Temple and Schur bounds for Cu₆ as a square bipyramid

All 6 sites are Cu²⁺ (s = 1/2). H = Σ J Sᵢ·Sⱼ over 12 bonds (model values, cm⁻¹):
J = 60 on 1–5, 2–5, 3–6, 4–5, 4–6
J = 50 on 1–6, 2–6, 3–5
J = 20 on 1–2, 1–4, 2–3, 3–4
Bound E(S), the lowest energy of total spin S, and find the ground state's spin.

Bounds are rounded outwards (lower ones down, upper ones up), and the squared elements w and the terms of Schur's sum are rounded up. Errors and differences come from the printed numbers.

With S(…) summing spins, H is H₀ = 20 S(1,3)·S(2,4) + 60 S(1,2,3,4)·S(5,6) plus V = −10 S₁·S₆ − 10 S₂·S₆ − 10 S₃·S₅. If S(1,3), S(2,4), S(1,2,3,4) and S(5,6) have spins a, b, c and d, H₀ has Kambe's levels ε = −10 a(a+1) − 10 b(b+1) − 20 c(c+1) − 30 d(d+1) + 30 S(S+1). Piece by piece,
  −10 S₁·S₆ ≥ −10×(1/2)×(1/2) = −2.5
  −10 S₂·S₆ ≥ −10×(1/2)×(1/2) = −2.5
  −10 S₃·S₅ ≥ −10×(1/2)×(1/2) = −2.5
So V ≥ −2.5 − 2.5 − 2.5 = −7.5.

By Weyl, a sector's nth level is at least its nth ε − 7.5; ρ is this bound for n = 2. Its first Kambe state has ⟨H⟩ = η ≥ E, where each bond of V adds J × projection factors × the dot product of the groups it joins. V's squared elements w to other states follow from 6j symbols, and only nonzero ones are listed. Temple gives E ≥ η − Σw/(ρ − η) if η < ρ. The Schur complement gives E ≥ L if L < ρ and Σ w/(ε − 7.5 − L) ≤ η − L.

S = 1, 9 multiplets: (a, b, c, d) = (1, 1, 2, 1) at ε = −160, (1, 1, 1, 1) at −80, (0, 1, 1, 1) at −60, (1, 0, 1, 1) at −60, …
  η = −160 − 10×(1/4)×(1/2)×(−3) − 10×(1/4)×(1/2)×(−3) − 10×(1/4)×(1/2)×(−3) = −148.75, and ρ = −87.5.
  To (1, 1, 1, 1) at −80: w = (−10 + 10 − 10)²×5/192 < 2.605
  To (1, 0, 1, 1) at −60: w = 10²×5/96 < 5.209
  To (1, 1, 1, 0) at −20: w = (−10 + 10 + 10)²×5/96 < 5.209
  To (0, 1, 1, 0) at 0: w = (−10 − 10)²×5/48 < 41.67
  To (1, 0, 1, 0) at 0: w = 10²×5/48 < 10.42
  Temple: E ≥ −148.75 − 65.113/61.25 ≥ −149.814.
  Schur: L = −149.267 works, as 2.605/61.767 + 5.209/81.767 + 5.209/121.767 + 41.67/141.767 + 10.42/141.767 ≤ 0.0422 + 0.0638 + 0.0428 + 0.294 + 0.0736 = 0.5164 ≤ 0.517.

S = 0, 5 multiplets: (a, b, c, d) = (1, 1, 1, 1) at ε = −140, (0, 1, 1, 1) at −120, (1, 0, 1, 1) at −120, (1, 1, 0, 0) at −40, …
  η = −140 − 10×(1/4)×(1/2)×(−2) − 10×(1/4)×(1/2)×(−2) − 10×(1/4)×(1/2)×(−2) = −132.5, and ρ = −127.5.
  To (1, 0, 1, 1) at −120: w = 10²×1/8 = 12.5
  To (1, 1, 0, 0) at −40: w = (−10 + 10 + 10)²×1/8 = 12.5
  Temple: E ≥ −132.5 − 25/5 ≥ −137.500.
  Schur: L = −134.444 works, as 12.5/6.944 + 12.5/86.944 ≤ 1.8002 + 0.1438 = 1.944 ≤ 1.944.

Diagonalization certifies −149.2198 ≤ E(1) ≤ −149.2197. Errors from that upper end, relative to η − E ≈ −148.75 + 149.2197 = 0.4697, with Schur and Ritz keeping the lowest Kambe states exactly:
  Weyl: ≥ −167.5 (3892%)
  Temple: ≥ −149.814 (127%)
  1 state: ≥ −149.267 (10%), ≤ −148.75 (100%)
  2 states: ≥ −149.250 (6.5%), ≤ −148.785 (93%)
  4 states: ≥ −149.240 (4.3%), ≤ −148.839 (81%)
  5 states: ≥ −149.240 (4.3%), ≤ −148.839 (81%)
  6 states: ≥ −149.238 (3.9%), ≤ −148.876 (73%)
Second-order perturbation theory, −148.75 − 2.605/80 − 5.209/100 − 5.209/140 − 41.67/160 − 10.42/160 ≈ −149.197, is too high by 4.8% of η − E.

For other spins Weyl gives E(2) ≥ −47.5 from (1, 1, 2, 1), E(3) ≥ 132.5 from (1, 1, 2, 1). So S = 1 is lowest, by between −134.444 + 149.2197 = 14.7757 and −132.5 + 149.2198 = 16.7198 cm⁻¹.